Weighted Anderson clusters for the spin-1 Heisenberg sawtooth chain

Each cell n ∈ ℤ has spins aₙ and bₙ of length 1 (ħ = 1), and

H = Σₙ [aₙ·bₙ + bₙ·aₙ₊₁ + 0.5 aₙ·aₙ₊₁].

Bound the ground-state energy per cell, e, by sharing each coupling among its copies in a finite cluster, equally and then optimally.

Gaps come from the printed, rounded bounds.

If the translates of K add up to H, then e is at least K's lowest level. All bounds are verified and rounded outwards. On the consecutive sites a₁, b₁, a₂, equal shares give

K = a₁·b₁ + b₁·a₂ + (1/2) a₁·a₂.

The sectors of K begin at −2.5 for total spin 0 (1 multiplet), −2.5 for 1 (3), −0.5 for 2 (2) and 2.5 for 3 (1). So e ≥ −2.5.

On the consecutive sites a₁, b₁, a₂, b₂, a₃ (written a₁…a₃), equal shares give

K = (1/2) (a₁·b₁ + a₂·b₂ + b₁·a₂ + b₂·a₃) + (1/4) (a₁·a₂ + a₂·a₃).

The lowest sectors of K begin at −2.4862 for total spin 0 (6 multiplets), −2.4857 for 1 (15), −1.825 for 2 (15) and −1.003 for 3 (10). The lowest is a root of 32λ⁴ + 144λ³ + 174λ² + 21λ − 33. So e ≥ −2.487.

The lowest multiplet has ⟨a₁·b₁⟩ = −1.37 and ⟨a₂·b₂⟩ = −1.24; ⟨b₁·a₂⟩ = −1.24 and ⟨b₂·a₃⟩ = −1.37. To first order, moving part of a positive coupling to a copy with a higher mean raises the level. Optimizing and rounding gives

K = 0.45 a₁·b₁ + 0.55 a₂·b₂ + 0.55 b₁·a₂ + 0.45 b₂·a₃ + 0.25 a₁·a₂ + 0.25 a₂·a₃.

The lowest sectors of K begin at −2.47795 for total spin 0, −2.47851 for 1, −1.910 for 2 and −1.229 for 3. So e ≥ −2.4786. This cluster's −2.4785 in the table below uses the shares before rounding.

Matrix-product states of bond dimension χ give e ≤ −2.444 (χ = 2), −2.454 (χ = 4) and −2.4690 (χ = 8 to 48). For 8 of the 13 clusters tried, picked by their results, the table has the lower bound with equal shares, that level's total spin, and the bound with optimized shares. A gap is the distance to −2.4690 as a fraction of |e| ≈ 2.4690.

cluster | spins | states | equal shares | total spin | gap | optimized | gap | time
a₁b₁a₂ | 3 | 27 | −2.5 | degenerate | 1.3% | −2.5 | 1.3% | 0.01 s
a₁…b₂ | 4 | 81 | −2.569 | 1 | 4.1% | −2.5 | 1.3% | 0.02 s
a₁…a₃ | 5 | 243 | −2.487 | 0 | 0.73% | −2.4785 | 0.38% | 0.03 s
a₁…b₃ | 6 | 729 | −2.521 | 1 | 2.1% | −2.4775 | 0.34% | 0.07 s
a₁…a₄ | 7 | 2187 | −2.481 | 0 | 0.49% | −2.4733 | 0.17% | 0.1 s
a₁…b₄ | 8 | 6561 | −2.504 | 1 | 1.4% | −2.4726 | 0.15% | 0.4 s
a₁…a₅ | 9 | 19683 | −2.4777 | 0 | 0.35% | −2.4714 | 0.097% | 2 s
b₁…b₅ | 9 | 19683 | −2.555 | 1 | 3.5% | −2.4716 | 0.11% | 2 s

So −2.4714 ≤ e ≤ −2.4690. The lower bound comes from the row a₁…a₅, by a separate certificate that is not printed. Optimized, a₁…b₃ already beats the −2.4777 of nine spins with equal shares. On a₁…a₄ optimizing gains 0.0077. With the rest kept equal, reweighting aₙ·bₙ and bₙ·aₙ₊₁ alone recovers 75% of the unrounded gain; aₙ·aₙ₊₁ alone, 7% (separate gains need not add up).

On a₁…a₅, the rounded shares below, listed from left to right, prove e ≥ −2.4718. This cluster's −2.4714 in the table above uses the shares before rounding. At the optimum, some state of the lowest level gives all copies of a term one mean. The means are uncertified.

term | copies' means at equal shares | new shares | common mean at the optimum | trial state
aₙ·bₙ | −1.47, −1.37, −1.36, −1.31 | 0.11, 0.35, 0.38, 0.16 | −1.376 | −1.372
bₙ·aₙ₊₁ | −1.31, −1.36, −1.37, −1.47 | 0.16, 0.38, 0.35, 0.11 | −1.375 | −1.372
aₙ·aₙ₊₁ | 0.61, 0.52, 0.52, 0.61 | 0.07, 0.18, 0.18, 0.07 | 0.559 | 0.550

Periodic rings have the uncertified energies per cell −2.4739 for 3 cells (below [−2.4714, −2.4690]), −2.4698 for 4 (inside) and −2.4692 for 5 (inside).

With coupling J on aₙ·aₙ₊₁, the cluster a₁…a₃ has these rounded best shares. The upper bounds use χ ≤ 16.

J | equal-share bound | shares of aₙ·bₙ | bₙ·aₙ₊₁ | aₙ·aₙ₊₁ | e ≥ | e ≤
0.25 | −2.693 | 0.375, 0.625 | 0.625, 0.375 | 0.125, 0.125 | −2.665 | −2.623
0.75 | −2.449 | 0.4, 0.6 | 0.6, 0.4 | 0.375, 0.375 | −2.402 | −2.359
1 | −2.5 | 0.4, 0.6 | 0.6, 0.4 | 0.5, 0.5 | −2.471 | −2.339
1.5 | −3.001 | 0.35, 0.65 | 0.65, 0.35 | 0.75, 0.75 | −2.817 | −2.620